A pseudospin-5/2 Bose gas with collision energies 7, 0, 1: bounds for all particle numbers

N bosons share the 6 states of a pseudospin f = 5/2, such as the lowest Landau level of a sphere with 5 vortices. With n_F the number of pairs of total spin F = 1, 3, 5,
H = 7 n₁ + n₅.
Bound the ground-state energy E_N for every N, and the energy per pair e = lim 2E_N/N².

After allowing for any numerical error, bounds are rounded outwards (lower ones down, upper ones up). Gaps and percentages come from the printed numbers.

The energy per pair is linear in the fractions x_F of pairs with each F, and any condensate bounds it from above. In one Zeeman state the x_F are squared Clebsch–Gordan coefficients, and the energies are about 1 for |5/2⟩, 0.5556 for |3/2⟩ and 2.276 for |1/2⟩. The lowest has x = (0, 4/9, 5/9) and the energy 5/9. Among all superpositions of two Zeeman states, the following have the two lowest interior minima. The state √p |5/2⟩ + √(1 − p) |−1/2⟩ has p² + (239/105) (1 − p)² + (1/3) p(1 − p), which is 2833/3708 ≤ 0.765 at p = 443/618. The state √p |5/2⟩ + √(1 − p) |1/2⟩ has p² + (239/105) (1 − p)² + (8/9) p(1 − p), which is 5893/6768 ≤ 0.871 at p = 577/752. A search over all 6 amplitudes finds nothing below the best of these, so e ≤ 0.556, with x ≈ (0, 0.444, 0.556).

For k = 1, …, 5, the rank-k multipole's square, N + 2 Σ R_k(F) n_F with the 6j symbol R_k(F) = 6{5/2 5/2 F; 5/2 5/2 k}, isn't negative. So G_k = Σ R_k(F) x_F ≥ −1/(N − 1), which tends to 0. Minimizing over the x_F under such conditions bounds e from below. Start from e ≥ 0 at x₃ = 1, and each time impose the violated one that gains most.
1. G₂ = (46 x₁ − 29 x₃ + 25 x₅)/70 is −29/70 there. Imposing G₂ ≥ 0 gives e ≥ 0.537, at x₃ = 25/54 and x₅ = 29/54. In its place, G₁ (which was −0.31) would give 0.305.
All 5 now hold. As Σ x_F = 1,
7 x₁ + x₅ = 29/54 + (35/27) G₂ + (101/18) x₁,
so for every N, (29/54) N(N − 1) − (35/27) N ≤ 2E_N ≤ (5/9) N(N − 1).

Unrounded, the best condensate has G₁ ≈ 0.26, G₂ ≈ 0.014, G₃ ≈ 0.23, G₄ ≈ 0.21, G₅ ≈ 0.054. With its energy rounded up to 0.556, the excess of 0.019 over 0.537 comes from the certificate's terms (multiplier times value in the unrounded state), led by (35/27)·0.0143 for G₂ (98%). The other 2% is rounding.

Any q of the bosons have at least the q-particle ground energy, so that energy per pair also bounds e. It can be taken for the plain H, or after subtracting the best multiples of the G_k.
q | levels | e ≥, plain | e ≥, with G_k | gap | time
2 | 3 | 0.000 | 0.537 | 2.0% | <1 ms
3 | 6 | 0.277 | 0.537 | 2.0% | 80 ms
4 | 12 | 0.370 | 0.537 | 2.0% | 30 ms
6 | 32 | 0.444 | 0.537 | 2.0% | 30 ms
8 | 73 | 0.476 | 0.537 | 2.0% | 40 ms
12 | 252 | 0.505 | 0.537 | 2.0% | 0.1 s
Gaps are shares of 32/21 − 0.556, the gain over the mean pair energy. So 0.537 ≤ e ≤ 0.556. With the energy capped at that upper bound, the linear program proves that the optimal condensate has x₁ ≤ 0.004 and a spin per boson, √(8.75 G₁), of 1.42 to 1.51.

At finite N, the bounds on E_N are:
N | ≥ (same certificate) | ≥ (linear program at this N) | ≤ (diagonalization) | ≤ (condensate)
9 | 13.5 | 13.5 | 17.6 | 20.0
12 | 27.6 | 27.6 | 33.4 | 36.7
16 | 54.0 | 54.0 | 62.3 | 66.7
24 | 132.6 | 132.6 | 146.7 | 153.4
40 | 392.9 | 392.9 | 422.3 | 433.4